Spectral gap of a quantum graph with twelve vertices and 20 wires

The wires are BE, DF, EH, GH, IK of length 1; AB, AC, CD, HI, IJ of length 2; AD, BH, CG, FG, FJ, JK of length 3; DE, DG, GI, KL of length 4. The Hamiltonian is −d²/dx², with ψ continuous and outgoing slopes that add up to zero at each vertex, so λ₁ = 0. Bound the gap λ₂. How far does it fall when a wire is cut at its midpoint?

Bounds are rounded outwards (lower ones down, upper ones up). Percentages and ratios come from the printed bounds.

Cutting KL disconnects the graph, so rearrangement compares it only with an interval of the same length 49 (Nicaise): λ₂ ≥ π²/2401 ≥ 0.00411.

From above, take ψ linear on each wire, with A = −3, B = −2, C = −3, D = −2, E = −2, F = −1, G = −1, H = −1, I = 3, J = 3, K = 5, L = 10.

wire | ℓ | ∫ψ′² | ∫ψ | ∫ψ²
AB | 2 | 1/2 | −5 | 38/3
AC | 2 | 0 | −6 | 18
AD | 3 | 1/3 | −15/2 | 19
BE | 1 | 0 | −2 | 4
BH | 3 | 1/3 | −9/2 | 7
CD | 2 | 1/2 | −5 | 38/3
CG | 3 | 4/3 | −6 | 13
DE | 4 | 0 | −8 | 16
DF | 1 | 1 | −3/2 | 7/3
DG | 4 | 1/4 | −6 | 28/3
EH | 1 | 1 | −3/2 | 7/3
FG | 3 | 0 | −3 | 3
FJ | 3 | 16/3 | 3 | 7
GH | 1 | 0 | −1 | 1
GI | 4 | 4 | 4 | 28/3
HI | 2 | 8 | 2 | 14/3
IJ | 2 | 0 | 6 | 18
IK | 1 | 4 | 4 | 49/3
JK | 3 | 4/3 | 12 | 49
KL | 4 | 25/4 | 30 | 700/3
all | 49 | 205/6 | 4 | 458

With its mean removed, λ₂ ≤ (205/6)/(458 − 4²/49) = 10045/134556 ≤ 0.07466.

On all such functions, ∫ψ′² − 0.072∫ψ² has the diagonal (1.165, 1.689, 1.165, 1.997, 2.106, 1.499, 1.807, 2.665, 2.034, 0.9747, 1.391, 0.154) and the off-diagonals −1.012 for ℓ = 1, −0.524 for ℓ = 2, −0.3693 for ℓ = 3 and −0.298 for ℓ = 4. Of its pivots 1.17, 1.45, 0.892, 1.28, 1.14, 0.539, −0.417, 15.0, 2.15, 0.889, 0.597, 0.0052, one is negative, so these functions' gap exceeds 0.072. The rest of a general ψ vanishes at the vertices, adds its energy without a cross term, and costs at least π²/16. By Cauchy–Schwarz, 1/λ₂ ≤ 1/0.072 + 16/π², so λ₂ ≥ 0.06447. Dividing the wires into equal elements, the same two arguments give:

length | nodes | lower | upper | width/upper | time
1 | 41 | 0.06812 | 0.06860 | 0.70% | 4 ms
1/2 | 90 | 0.06818 | 0.06831 | 0.19% | 8 ms
1/4 | 188 | 0.068204 | 0.068235 | 0.045% | 30 ms
1/8 | 384 | 0.0682086 | 0.0682162 | 0.011% | 0.1 s

On a wire of length ℓ, a solution of energy k² is fixed by its end values, which allows an exact count. The number of levels below k² is Σ⌊kℓ/π⌋ plus the number of negative Gaussian pivots of the vertex matrix with diagonal Σ cot kℓ and off-diagonals −1/sin kℓ.

Here every kℓ is below π, so only the pivots count.

k | pivots, A to L | count
0.26117 | 4.48, 5.59, 3.44, 4.94, 4.38, 2.10, −1.49, 59.8, 8.24, 3.42, 2.30, 5.3×10⁻⁶ | 1
0.26118 | 4.48, 5.58, 3.44, 4.94, 4.38, 2.10, −1.50, 59.7, 8.24, 3.42, 2.30, −0.00010 | 2

The count alone gives 0.0682097 ≤ λ₂ ≤ 0.0682150, and its lower bound is 17 times the first one.

A cut only removes a constraint, so it cannot raise λ₂. The same count is repeated for each wire that lies on a loop.

cut | trial ψ at its vertices | new λ₂ ≥ | new λ₂ ≤ | change of midpoint
FJ | −1, 3 | 0.045518 | 0.045520 | −33%
GI | −1, 3 | 0.055605 | 0.055606 | −18%
HI | −1, 3 | 0.043296 | 0.043297 | −37%
CG | −3, −1 | 0.064733 | 0.064734 | −5.1%
IK | 3, 5 | 0.036135 | 0.036136 | −47%
JK | 3, 5 | 0.062254 | 0.062255 | −8.7%
AB | −3, −2 | 0.065867 | 0.065869 | −3.4%
AD | −3, −2 | 0.067597 | 0.067598 | −0.90%
BH | −2, −1 | 0.066316 | 0.066317 | −2.8%
CD | −3, −2 | 0.067703 | 0.067705 | −0.75%
DF | −2, −1 | 0.054629 | 0.054630 | −20%
DG | −2, −1 | 0.067188 | 0.067189 | −1.5%
EH | −2, −1 | 0.062382 | 0.062384 | −8.5%
AC | −3, −3 | 0.068073 | 0.068074 | −0.20%
BE | −2, −2 | 0.067055 | 0.067056 | −1.7%
DE | −2, −2 | 0.067964 | 0.067965 | −0.36%
FG | −1, −1 | 0.068196 | 0.068197 | −0.02%
GH | −1, −1 | 0.067252 | 0.067253 | −1.4%
IJ | 3, 3 | 0.068149 | 0.068151 | −0.09%

Among these, the largest fall is 47%, for IK.